Sums of squares for a spin-½ chain with XZ, YY, ZX and X terms

Each site n ∈ ℤ has a spin ½, with Pauli matrices Xₙ, Yₙ, Zₙ, and

H = Σₙ [−XₙZₙ₊₁ + YₙYₙ₊₁ + ZₙXₙ₊₁ + Xₙ].

Bound the ground-state energy per site, e, by writing H as a constant plus squares.

Bounds are rounded outwards (lower ones down, upper ones up), but values after ≈ are rounded to the nearest. Gaps come from the printed numbers.

Term by term, e ≥ −4. Anticommuting terms do better, with a term shared among its translates where that helps: (−X₁Z₂ + Y₂Y₃ + X₂)² = 3 and (0.5Z₁X₂ + 0.5Z₂X₃)² = 0.5, so e ≥ −√3 − √0.5 ≥ −2.440.

A square A†A has a nonnegative mean, and a Pauli string's lies in [−1, 1]. Write ≃ for equality once summed over translates.
A = 12 + 4X₂ + 2Z₂ + 7Y₁Y₂ − 5X₂Z₃ + 5Z₂X₃ has A†A = 263 + 96X₂ + 48Z₂ + 20X₃ − 40Z₃ + 168Y₁Y₂ − 120X₂Z₃ − 50Y₂Y₃ + 120Z₂X₃ ≃ 263 + 116X₁ + 8Z₁ − 120X₁Z₂ + 118Y₁Y₂ + 120Z₁X₂.
The summand of H is then ≃ (1/120) A†A − 263/120 + (1/30) X₁ − (1/15) Z₁ + (1/60) Y₁Y₂, so e ≥ −263/120 − 1/30 − 1/15 − 1/60 = −277/120 ≈ −2.3083.

A better choice:
B = 7 + 2X₂ + X₃ − 4X₁Z₂ − 3X₂Z₃ + 3Y₂Y₃ has B†B = 88 + 28X₂ + 14X₃ − 12Z₃ − 56X₁Z₂ + 4X₂X₃ − 42X₂Z₃ + 42Y₂Y₃ − 18Z₂X₃ − 8X₁Z₂X₃ ≃ 88 + 42X₁ − 12Z₁ + 4X₁X₂ − 98X₁Z₂ + 42Y₁Y₂ − 18Z₁X₂ − 8X₁Z₂X₃.
C = 5 + X₁ − iY₁ + X₂ + 2Y₁Y₂ + 2Z₁X₂ + 3Z₂X₃ has C†C = 45 + 10X₁ + 6Z₁ + 10X₂ − 2X₁X₂ + 8X₁Z₂ + 20Y₁Y₂ + 20Z₁X₂ + 30Z₂X₃ + 6X₁Z₂X₃ ≃ 45 + 20X₁ + 6Z₁ − 2X₁X₂ + 8X₁Z₂ + 20Y₁Y₂ + 50Z₁X₂ + 6X₁Z₂X₃.
The summand of H is then ≃ (1/82) B†B + (1/41) C†C − 89/41 − (2/41) X₁Z₂X₃, so e ≥ −89/41 − 2/41 = −91/41 ≈ −2.2195.

A better choice:
D = 8 + 3X₂ − 2X₁Z₂ + 2Y₁Y₂ + 2Z₁X₂ − 2X₂Z₃ + 2Y₂Y₃ + 2Z₂X₃ has D†D = 97 + 12Z₁ + 48X₂ − 12Z₃ − 24X₁Z₂ + 24Y₁Y₂ + 24Z₁X₂ − 24X₂Z₃ + 24Y₂Y₃ + 24Z₂X₃ − 8X₁X₃ + 8Y₁Y₃ − 8Z₁Z₃ ≃ 97 + 48X₁ − 48X₁Z₂ + 48Y₁Y₂ + 48Z₁X₂ − 8X₁X₃ + 8Y₁Y₃ − 8Z₁Z₃.
E = Z₂ + 2X₁Z₂ + Y₁Y₂ + Z₁X₂ + X₂Z₃ − Y₂Y₃ + 2Z₂X₃ has E†E = 13 + 4X₁ + 4X₃ + 2X₁Z₂ + 4Y₁Y₂ + 4Z₁X₂ − 4X₂Z₃ + 4Y₂Y₃ − 2Z₂X₃ + 8X₁X₃ − 2Y₁Y₃ + 2Z₁Z₃ ≃ 13 + 8X₁ − 2X₁Z₂ + 8Y₁Y₂ + 2Z₁X₂ + 8X₁X₃ − 2Y₁Y₃ + 2Z₁Z₃.
F = Y₁Y₂ − Z₁X₂ − X₂Z₃ − Y₂Y₃ has F†F = 4 − 2X₁Z₂ + 2Z₂X₃ − 2Y₁Y₃ + 2Z₁Z₃ ≃ 4 − 2X₁Z₂ + 2Z₁X₂ − 2Y₁Y₃ + 2Z₁Z₃.
The summand of H is then ≃ (1/56) D†D + (1/56) E†E + (3/56) F†F − 61/28, so e ≥ −61/28 ≈ −2.1786.

Matrix-product states of bond dimension χ give e ≤ −1.807 (χ = 2), −1.863 (χ = 4), −1.872 (χ = 8) and −1.873 (χ = 16 to 32). From its unrounded means, the best has ⟨D†D⟩ = 12.03, ⟨E†E⟩ = 2.22 and ⟨F†F⟩ = 0.94. With their weights these contribute 0.215 + 0.040 + 0.050 = 0.305, which up to rounding is its excess over −61/28. The best product state found has −1.250, which puts the correlation energy at about 0.623. Gaps to −1.873 below are fractions of that.

A semidefinite program finds the best squares built from all strings, of limited length, in a window of sites, with leftover terms of H bounded by their size:

most factors | most sites spanned | window | strings | e ≥ | gap | time
1 | 1 | 4 | 13 | −3.00001 | 181% | 0.01 s
1 | 1 | 12 | 37 | −3.00001 | 181% | 0.02 s
2 | 2 | 4 | 40 | −2.082 | 34% | 0.03 s
2 | 2 | 10 | 112 | −1.921 | 7.7% | 0.3 s
2 | 3 | 6 | 100 | −1.958 | 14% | 0.2 s
3 | 3 | 4 | 112 | −2.082 | 34% | 0.1 s
3 | 3 | 6 | 208 | −1.946 | 12% | 2 s
2 | 3 | 10 | 184 | −1.916 | 6.9% | 2 s

So −1.916 ≤ e ≤ −1.873. The lower bound comes from the row (2, 3, 10), by a separate certificate that is not printed. The row (2, 2, 10) falls from −1.921 to −1.980 when the squares may not use Zₙ anywhere, −1.955 without Xₙ, −1.941 without Yₙ, −1.938 without ZₙYₙ₊₁, −1.938 without YₙZₙ₊₁, −1.936 without XₙYₙ₊₁, −1.936 without YₙXₙ₊₁ and −1.929 without XₙXₙ₊₁. Other strings, which it uses no more than these, were not tested.

uncertified mean | best row's optimum | trial state
XₙZₙ₊₁ | 0.560 | 0.544
YₙYₙ₊₁ | −0.597 | −0.577
ZₙXₙ₊₁ | −0.560 | −0.544
Xₙ | −0.198 | −0.208
XₙXₙ₊₂ | −0.213 | −0.180
YₙYₙ₊₂ | 0.300 | 0.260
ZₙZₙ₊₂ | −0.215 | −0.182